Delsarte–Yudin bounds for 76 particles on the sphere S³ with the Riesz repulsion 1/r^(3/2)

N = 76 classical particles lie on the unit sphere in ℝ⁴, and r is the chord between two. The energy E sums 1/r^(3/2) over all 2850 pairs, and E₀ is its minimum.

Bounds are rounded outwards (lower ones down, upper ones up). Gaps come from the printed bounds, and shares of the gap are rounded so that they add up.

With t = x·y = 1 − r²/2, a pair has f(t) = 1/(2 − 2t)^(3/4). The zonal polynomials of S³ are P₁ = t, P₂ = (4t² − 1)/3, P₃ = 2t³ − t, P₄ = (16t⁴ − 12t² + 1)/5, P₅ = (16t⁵ − 16t³ + 3t)/3, P₆ = (64t⁶ − 80t⁴ + 24t² − 1)/7, P₇ = 16t⁷ − 24t⁵ + 10t³ − t, … By the addition theorem, each structure factor S_k = 1 + (1/38) Σ_pairs P_k(t) is a sum of squares. For h = Σ c_k P_k,
E = 2888 c₀ − 38 h(1) + Σ_pairs (f − h) + 38 Σ_(k≥1) c_k S_k,
so E₀ ≥ 2888 c₀ − 38 h(1) if h ≤ f and c₁, c₂, … ≥ 0.

Where should h touch f? The uniform moments are ⟨t^j⟩ = 0, 1/4, 0, 1/8, 0, 5/64, 0, 7/128, 0, … If S₁ to S_m vanished, a particle's 75 partners would have Σ t^j = 76⟨t^j⟩ − 1 = −1, 18, −1, 17/2, −1, 79/16, −1, 101/32, −1, … up to j = m. Rule m, the Gauss or Radau quadrature for these sums, puts w partners at each root t of a polynomial. As f's derivatives are nonnegative, its Hermite interpolant there is an h ≤ f. Each has c_k ≥ 0, and proves E₀ ≥ 38 Σ w f. The last column is the rule's own 1 + Σ w P_(m+1)(t), which no real configuration can make negative. All entries are calculated from the unrounded t and w.
m | polynomial | t (w) | f(t) | lower bound | S_(m+1)
1 | 75t + 1 | −0.013 (75) | 0.5887 | 1677 | −24
2 | (t + 1)(74t − 17) | −1 (14.82), 0.230 (60.18) | 0.3536, 0.7232 | 1852 | −26
3 | 71t² + 3t − 17 | −0.511 (36.9), 0.469 (38.1) | 0.4363, 0.9554 | 1994 | −13
4 | (t + 1)(102t² − 28t − 17) | −1 (5.21), −0.293 (41.12), 0.568 (28.66) | 0.3536, 0.4902, 1.116 | 2051.4 | −14
5 | 62t³ + 6t² − 29t − 1 | −0.717 (18.06), −0.034 (36.75), 0.655 (20.19) | 0.3963, 0.5797, 1.321 | 2094.7 | −8.1
6 | (t + 1)(224t³ − 54t² − 84t + 9) | −1 (2.36), −0.559 (23.79), 0.103 (32.64), 0.697 (16.2) | 0.3536, 0.4262, 0.6452, 1.455 | 2112.9 | −7.6
7 | 184t⁴ + 40t³ − 123t² − 15t + 9 | −0.822 (9.5), −0.354 (25.38), 0.231 (26.99), 0.728 (13.14) | 0.3792, 0.4737, 0.7239, 1.578 | 2124.15 | −3.9
8 | (t + 1)(240t⁴ − 16t³ − 144t² + 6t + 9) | −1 (1.16), −0.717 (13.28), −0.245 (24.76), 0.289 (23.84), 0.740 (11.96) | 0.3536, 0.3964, 0.5046, 0.7679, 1.631 | 2127.44 | −1.5
9 | 112t⁵ + 80t⁴ − 80t³ − 48t² + 9t + 3 | −0.917 (3.34), −0.643 (13.74), −0.201 (23.48), 0.305 (22.73), 0.742 (11.71) | 0.3649, 0.4097, 0.5184, 0.7811, 1.642 | 2127.98 | 4.9
At m = 10, the rule has a root outside (−1, 1). Rule 9 has S₁₁ = 6.2, S₁₂ = −3.8, S₁₃ = −1.3, S₁₄ = 2.0, S₁₅ = 0.28.

For an explicit h of degree 6, round the nodes to −1, −0.6, −0.6, 0.1, 0.1, 0.7, 0.7 (doubled where h is tangent). Calculated unrounded and shown to 4 decimals, f's divided differences are
order 0: 0.3536, 0.418, 0.418, 0.6435, 0.6435, 1.4669, 1.4669
order 1: 0.161, 0.1959, 0.3222, 0.5362, 1.3723, 3.6671
order 2: 0.0872, 0.1804, 0.3058, 1.3934, 3.8248
order 3: 0.0847, 0.1792, 0.8366, 4.0524
order 4: 0.0859, 0.5057, 2.4737
order 5: 0.247, 1.5138
order 6: 0.7452
h = 0.3536 + 0.161(t + 1) + 0.0872(t + 1)(t + 0.6) + 0.0847(t + 1)(t + 0.6)² + 0.0859(t + 1)(t + 0.6)²(t − 0.1) + 0.247(t + 1)(t + 0.6)²(t − 0.1)² + 0.7452(t + 1)(t + 0.6)²(t − 0.1)²(t − 0.7)
= 0.5933 + 0.4684t + 0.3274t² + 0.0068t³ + 0.3786t⁴ + 1.2157t⁵ + 0.7452t⁶
= 0.7807 + 0.8517 P₁ + 0.7729 P₂ + 0.6113 P₃ + 0.4094 P₄ + 0.228 P₅ + 0.0815 P₆.
Here f − h = (t + 1)(t + 0.6)²(t − 0.1)²(t − 0.7)² f⁽⁷⁾(ξ)/5040 ≥ 0, h(1) = 3.74 and E₀ ≥ 2112.

Rule 9 violates S₁₂ ≥ 0. Linear programs go further, with h ≤ f proved in interval arithmetic.
degree | k > 9 held at S_k ≈ 0 | nearest shells t (w) with w ≥ 0.01, uncertified | lower bound | next S_k ≤ −0.002 (k ≤ 28) | seconds
12 | 12 | −0.182 (22.23), 0.309 (22.39), 0.742 (11.66) | 2128.05 | S₁₃ = −4.5 | 0.06
13 | 12, 13 | −0.079 (13.85), 0.32 (21.07), 0.743 (11.56) | 2128.19 | S₁₄ = −2.7 | 0.05
14 | 12, 13, 14 | 0.038 (10.07), 0.334 (19.08), 0.744 (11.47) | 2128.29 | S₁₅ = −1.9 | 0.06
15 | 12, 13, 14, 15 | 0.127 (10.36), 0.351 (16.37), 0.744 (11.4) | 2128.35 | S₁₉ = −1.2 | 0.06
28 | 12, 13, 14, 15, 19, 23, 24 | 0.152 (10.51), 0.356 (15.39), 0.744 (11.38) | 2128.36 | – | 0.08

The best of 1000 numerical descents has, numerically, 20 kinds of site, with t from −1 to 0.791. Its verified energy gives 2128.36 ≤ E₀ ≤ 2129.73. Random positions average 2459.4, so the correlation energy (the amount that the upper bound saves) is 329.7. Relative to the correlation energy, the gap is 137% at degree 1, 84% at 2, 41% at 3, 24% at 4, 11% at 5, 5.1% at 6, 1.7% at 7, 0.69% at 8, 0.53% at 9, 0.51% at 12, 0.47% at 13, 0.44% at 14, 0.42% at 15 and 0.42% at 28.

Of the remaining gap of 1.37, Σ (f − h) supplies 36.7% (all shares are uncertified, and from unrounded values). Here the trial's pairs are assigned to the relaxed optimum's nearest shell in t, for the first 7 of 9:
r | partners, relaxed | partners, trial | share of gap
0.715 | 11.4 | 11.79 | 32.4%
1.135 | 15.4 | 15 | 3.6%
1.302 | 10.5 | 10.63 | 0.2%
1.515 | 3.76 | 6.95 | under 0.1%
1.583 | 16.0 | 11.53 | under 0.1%
1.704 | 5.12 | 6.68 | under 0.1%
1.832 | 4.86 | 2.95 | under 0.1%
The S_k supply 63.3%, with 13.6% from those that the next table leaves out. Forbidding P_k at degree 28 adds the last column to the relative gap. A 0 means zero within the solvers' tolerance.
k | c_k | relaxed S_k | trial S_k | share of gap | loss
1 | 0.908 | 0 | 0 | 0% | 279%
2 | 0.879 | 0 | 5.9×10⁻⁵ | 0.2% | 119%
6 | 0.252 | 0 | 0.013 | 9.5% | 9.4%
7 | 0.131 | 0 | 0.016 | 5.8% | 4.1%
8 | 0.0528 | 0 | 0.041 | 6.1% | 0.82%
9 | 0.0127 | 0 | 0.55 | 19.7% | 0.066%
10 | 0 | 6.6 | 6.1 | 0% | 0
11 | 0 | 1.3 | 0.29 | 0% | 0
12 | 0.00362 | 0 | 0.83 | 8.4% | 0.074%

No slack term can exceed the gap, so a ground state has every r ≥ 0.34 (by interval bounds on the last f − h; the trial's least is 0.647) and S₁ ≤ 1.37/(38c₁) ≤ 0.040, or |Σx| ≤ 1.8.